Effective mass along ∇x from the ground state's density, in a centred rectangular lattice with plane group cm

In the infinite continuum, H = −∇² + (∇²√ρ)/√ρ has ground state √ρ, where

ρ = 1 + 0.4 C₁ − 0.6 C₂
C₁ = cos x sin y
C₂ = sin 2y

The coordinates are the phases of the reciprocal basis vectors, in which ∇² = ∂x² + 0.5∂y². For small k along ∇x the lowest band is φ|k|². Bound φ = m/m*, which is also a mean-field condensate's superfluid fraction at this density.

Bounds are rounded outwards (lower ones down, upper ones up). Percentages come from the printed numbers.

For periodic u, the state √ρ exp(iκ(x + u)) has energy κ²J, where J = ⟨ρ|∇(x + u)|²⟩ is a mean over the cell. The best u is exact to order κ², so φ = min J. Subdividing the cell proves 0.1 ≤ ρ ≤ 1.9, so φ ≥ 0.1. By Cauchy–Schwarz, any conserved current also gives a lower bound. A uniform one gives φ ≥ 1/⟨1/ρ⟩ ≥ 0.68, and straight streamlines (Leggett) the mean of each line's harmonic mean, φ ≥ 0.94. At fixed x, ρ averages to 1, so no u(x) improves on φ ≤ 1.

Any u has a residual r = ∇·ρ∇(x + u), and correcting it would lower J by exactly ⟨r (−∇·ρ∇)⁻¹ r⟩. Replacing ρ there by its extremes puts the minimum between J − R/0.1 and J − R/1.9, where R = ⟨r (−∇²)⁻¹ r⟩. These five waves are needed, with −∇²f = tf:

wave | t | mean square
f₁ = sin x sin y | 1.5 | 1/4
f₂ = sin x cos y | 1.5 | 1/4
f₃ = sin 2x | 4 | 1/2
f₄ = sin x cos 3y | 5.5 | 1/4
f₅ = sin 2x cos 2y | 6 | 1/4

∇x·∇C₁ = −f₁ and ∇x·∇C₂ = 0. So u = 0 has r = −0.4 f₁ and R = 0.4²×(1/4)/1.5 ≈ 0.02667, giving 0.733 ≤ φ ≤ 0.986, which gains nothing from below. Next vary u in f₁.

−∇·(C₁∇f₁) = (1/2) f₃ − (3/4) f₅
−∇·(C₂∇f₁) = (1/4) f₂ − (5/4) f₄

With coefficient c₁, J = 1 + 0.2 c₁ + 0.375 c₁². Near its minimum, u = −0.27 f₁ has J ≈ 0.9733 and
r = 0.005 f₁ − 0.0405 f₂ + 0.054 f₃ + 0.2025 f₄ − 0.081 f₅.
Then R ≈ 0.00278 (its largest parts being 67% from f₄, 13% from f₃ and 9.8% from f₅), so 0.945 ≤ φ ≤ 0.972. The best u has the symmetry of ∇x·∇ρ, and all such waves up to a cutoff give:

symmetrized waves in u | J ≤ | φ ≥ | φ ≤ | width/(1 − φ) | time
2 with t ≤ 1.5 | 0.974 | 0.947 | 0.972 | 82% | 5 ms
5 with t ≤ 5.5 | 0.9707 | 0.9635 | 0.9703 | 22% | 0.9 ms
11 with t ≤ 12 | 0.9700 | 0.9670 | 0.9698 | 9.2% | 0.8 ms
28 with t ≤ 25.5 | 0.96953 | 0.96934 | 0.96952 | 0.59% | 1 ms
63 with t ≤ 61.5 | 0.969490 | 0.969476 | 0.969489 | 0.043% | 6 ms
141 with t ≤ 133.5 | 0.96948650 | 0.96948609 | 0.96948648 | 0.0013% | 3 ms

So 1.03147389 ≤ m*/m ≤ 1.03147432. Second order in ρ − 1 gives 1 − 0.02667, which is provably too high, by about 13% of 1 − φ. Along ∇y, φ lies in [0.7693, 0.7694], so that direction is heavier.

Changing the modulation gives:

ρ | second order | certified φ
1 + 0.2 C₁ − 0.3 C₂ | 0.9933 | [0.9931, 0.9932]
1 − 0.6 C₂ | 1 | 1
1 + 0.4 C₁ | 0.9733 | [0.9726, 0.9727]